A characteristic polynomial for the five-state quantum Potts model on a triangle

The bonds ⟨ij⟩ are 1–2, 1–3, 2–3. Each site has one of five colours. A bond with equal colours has energy J, and each change of one site's colour has amplitude −h. Enclose the lowest eigenvalue E₀ for
  (a) J = −2; h = 3
  (b) J = 3; h = 2
  (c) J = −1; h = 2
  (d) J = −1; h = 1

Bounds are rounded outwards (lower ones down, upper ones up). Percentages come from the rounded numbers as printed.

(a) No off-diagonal element is positive, so by Perron–Frobenius some ground state is nonnegative and has every symmetry. Up to the site permutations (1 2 3) and (1 2), and renaming the colours, the amplitudes (with their weights) are ψ₁ on AAA (5), ψ₂ on AAB (60), ψ₃ on ABC (60). The weight w counts the configurations that share an amplitude. H is symmetric for the squared norm Σ wψ², and ⟨H⟩ = Σ wψ(Hψ)/Σ wψ². On the amplitudes, H acts as
  (Hψ)₁ = −6ψ₁ − 36ψ₂
  (Hψ)₂ = −3ψ₁ − 17ψ₂ − 18ψ₃
  (Hψ)₃ = −18ψ₂ − 18ψ₃
The sums of the principal minors, size by size, are −6 − 17 − 18 = −41; −6 + 108 − 18 = 84; 2052. So q(x) = det(x − H) = x³ + 41x² + 84x − 2052.

Expand about a whole number just below the spectrum: q(−38 + u) = u³ − 73u² + 1300u − 912. The roots u are real because H is Hermitian, and positive because the signs alternate. With cₖ the coefficient of uᵏ, Σ 1/u = −c₁/c₀ and Σ 1/u² = (c₁² − 2c₀c₂)/c₀², and each sum exceeds the term of the lowest root. Σ 1/u = 325/228 gives E₀ ≥ −37.2985 (Newton's step), and Σ 1/u² = (1300² − 2·912·73)/912² gives E₀ ≥ −38 + 912/√1556848 ≥ −37.2691. The quotient of the sums is a weighted mean of the roots, so E₀ ≤ −38 + 1300·912/1556848 ≤ −37.2384. The trial state ψ = (6, 5, 5) has Hψ = (−216, −193, −180) and ⟨H⟩ = (−6480 − 57900 − 54000)/(180 + 1500 + 1500) = −1973/53 ≤ −37.2264.

Hence −37.2691 ≤ E₀ ≤ −37.2384, a gap of 0.098% of the upper bound's depth below the best unsymmetrized configuration (at −6). Numerically (uncertified) E₀ ≈ −37.2687, so the upper bound has 99% of the slack.

(b) Now
  (Hψ)₁ = 9ψ₁ − 24ψ₂
  (Hψ)₂ = −2ψ₁ − 7ψ₂ − 12ψ₃
  (Hψ)₃ = −12ψ₂ − 12ψ₃
The minors add to 9 − 7 − 12 = −10; −111 − 108 − 60 = −279; 36. So q(x) = x³ + 10x² − 279x − 36.

Now q(−23 + u) = u³ − 59u² + 848u − 496. Σ 1/u = 53/31 gives E₀ ≥ −22.4151, and Σ 1/u² = (848² − 2·496·59)/496² gives E₀ ≥ −23 + 496/√660576 ≥ −22.3898. Their quotient gives E₀ ≤ −23 + 848·496/660576 ≤ −22.3632. The trial state ψ = (4, 5, 6) has Hψ = (−84, −115, −132) and ⟨H⟩ = (−1680 − 34500 − 47520)/(80 + 1500 + 2160) = −4185/187 ≤ −22.3796.

Hence −22.3898 ≤ E₀ ≤ −22.3796, a gap of 0.046% of the trial energy's depth below the best unsymmetrized configuration (at 0). Numerically E₀ ≈ −22.3894, so the upper bound has 96% of the slack.

(c) Now
  (Hψ)₁ = −3ψ₁ − 24ψ₂
  (Hψ)₂ = −2ψ₁ − 11ψ₂ − 12ψ₃
  (Hψ)₃ = −12ψ₂ − 12ψ₃
The minors add to −3 − 11 − 12 = −26; −15 + 36 − 12 = 9; 612. So q(x) = x³ + 26x² + 9x − 612.

Now q(−25 + u) = u³ − 49u² + 584u − 212. Σ 1/u = 146/53 gives E₀ ≥ −24.6370, and Σ 1/u² = (584² − 2·212·49)/212² gives E₀ ≥ −25 + 212/√320280 ≥ −24.6254. Their quotient gives E₀ ≤ −25 + 584·212/320280 ≤ −24.6134. The trial state ψ = (1, 1, 1) has Hψ = (−27, −25, −24) and ⟨H⟩ = (−135 − 1500 − 1440)/(5 + 60 + 60) = −123/5 = −24.6.

Hence −24.6254 ≤ E₀ ≤ −24.6134, a gap of 0.056% of the upper bound's depth below the best unsymmetrized configuration (at −3). Numerically E₀ ≈ −24.6253, so the upper bound has over 99% of the slack.

(d) Now
  (Hψ)₁ = −3ψ₁ − 12ψ₂
  (Hψ)₂ = −ψ₁ − 6ψ₂ − 6ψ₃
  (Hψ)₃ = −6ψ₂ − 6ψ₃
The minors add to −3 − 6 − 6 = −15; 6 + 18 = 24; 72. So q(x) = x³ + 15x² + 24x − 72.

Now q(−13 + u) = u³ − 24u² + 141u − 46. Σ 1/u = 141/46 gives E₀ ≥ −12.6738, and Σ 1/u² = (141² − 2·46·24)/46² gives E₀ ≥ −13 + 46/√17673 ≥ −12.6540. Their quotient gives E₀ ≤ −13 + 141·46/17673 ≤ −12.6329. The trial state ψ = (10, 8, 7) has Hψ = (−126, −100, −90) and ⟨H⟩ = (−6300 − 48000 − 37800)/(500 + 3840 + 2940) = −4605/364 ≤ −12.6510.

Hence −12.6540 ≤ E₀ ≤ −12.6510, a gap of 0.031% of the trial energy's depth below the best unsymmetrized configuration (at −3). Numerically E₀ ≈ −12.65363, so the upper bound has 88% of the slack.